Exactly solvable pieces for the spin-1 Heisenberg model on an eight-coordinated tetragonal net, J = (1, −1)

Spins 1 sit on an infinite eight-coordinated tetragonal net. Its 3D cell has two sites (A1, A2), and A1(1,0,0) is A1 shifted by (1,0,0) cells. Each cell's eight bonds form two symmetry classes:
class 1, J₁ = 1: A1–A1(1,0,0), A1–A1(0,1,0), A2–A2(1,0,0), A2–A2(0,1,0) (making sheets)
class 2, J₂ = −1: A1–A2, A1–A2(0,2,0), A1–A2(1,1,−1), A1–A2(−1,1,−1) (making separate nets)
H = Σ J Sᵢ·Sⱼ counts each bond once, with ħ = 1. Bound the ground-state energy per site, e.

Decimal bounds are rounded outwards (lower ones down, upper ones up). Gaps and percentages come from the printed numbers.

Let cₖ be the mean of ⟨S·S⟩ over class k. The classes have 2 and 2 bonds per site, so e = 2c₁ − 2c₂. An operator inequality on a small piece, averaged over its symmetry copies, constrains c₁ and c₂ in any state. Minimizing e under such constraints gives a lower bound. A piece's sites are numbered as listed, and a sum of spins shares its letter with its quantum number.

Single bonds allow −2 ≤ c₁, c₂ ≤ 1, so e ≥ −6, with the optimum c = (−2, 1).

Stars.
(a) On the four-arm star {A1, A1(1,0,0), A1(−1,0,0), A1(0,1,0), A1(0,−1,0)}, K = S₂+S₃+S₄+S₅ and T = S₁+K give S₁·K = (1/2)T(T+1) − (1/2)K(K+1) − 1, with minimum −5 at (K, T) = (4, 3) (next −4 at (3, 2), then −3 at (2, 1)). Its four bonds of class 1 give 4c₁ ≥ −5, which the last optimum's −8 violates.
By c₂ ≤ 1 and (a), e = 2(−c₂) + (1/2)(4c₁) ≥ −2 − 5/2 = −9/2, now at c = (−5/4, 1).

Complete multipartite pieces.
(b) On the square {A1, A1(1,1,0), A1(1,0,0), A1(0,1,0)} (opposite corners first), K = S₁+S₂, L = S₃+S₄ and T = K+L give K·L = (1/2)T(T+1) − (1/2)L(L+1) − (1/2)K(K+1), with minimum −6 at (K, L, T) = (2, 2, 0) (next −5 at (2, 2, 1)). Its four bonds of class 1 give 4c₁ ≥ −6, which the last optimum's −5 satisfies.
They gain nothing, as c = (−5/4, 1) still satisfies both inequalities kept for these pieces. The other is 4c₁ + 4c₂ ≥ −10, from equal weights on the complete bipartite graph of 2 + 4 sites {A1, A2(0,1,0), A2, A1(0,1,0), A1(0,−1,0), A2(0,2,0)}.

Trial states give upper bounds.
Put the whole cell up, reversing with each step along the first or second axis. Then 4 of 4 and 0 of 4 bonds are antiparallel, so c = (−1, 1) and e ≤ −4.
On each antiparallel bond, with i up and j down, now apply exp(−2iθ SˣᵢSʸⱼ), and write s = sin θ, u = cos θ. These gates commute, and a partner of spin S shortens a site's mean spin by u^(2S). Summing 2S over a site's partners gives m = 8. With g = uᵐ⁻¹, a gated bond's ⟨S·S⟩ is multiplied by gᵢgⱼ + s(gᵢ + gⱼ), and any other's by u^(2S) for each partner that its ends don't share:
  c₁ = −u¹⁴ − 2su⁷
  c₂ = u¹⁶
At s = 0.07, c ≈ (−1.10381, 0.96147) and e ≤ −4.1305.

Each row keeps the pieces above it, except in the last column. Gaps run from the exact fractions above to the −4.1305 of the gated state, relative to its magnitude.
pieces added | inequalities kept for these pieces (the strongest for each left side) | e ≥ | gap | e ≥ from these and single bonds
single bonds | 4 | −6.0000 | 45% | −6.0000
stars | 7 | −4.5000 | 8.9% | −4.5000
complete multipartite pieces | 2 | −4.5000 | 8.9% | −5.0000
The last column also rests on:
  for complete multipartite pieces, e = 2(−c₂) + (1/2)(4c₁) ≥ −2 − 3 = −5
Of the inequalities kept in all rows together, six aren't printed above, as no bound in the table needs them.

So −4.5000 ≤ e ≤ −4.1305. The gated state leaves slack 0.0385 in c₂ ≤ 1 and 0.5848 in (a). Multiplied by 2 and 1/2, that is 21% and 79% of the gap of 0.3695. With e ≤ −4.1305, single bonds and the lettered inequalities force −1.250 ≤ c₁ ≤ −1.065; c₂ ≥ 0.815. Separable pairs have c₁ ≥ −1, so there are entangled bonds in class 1.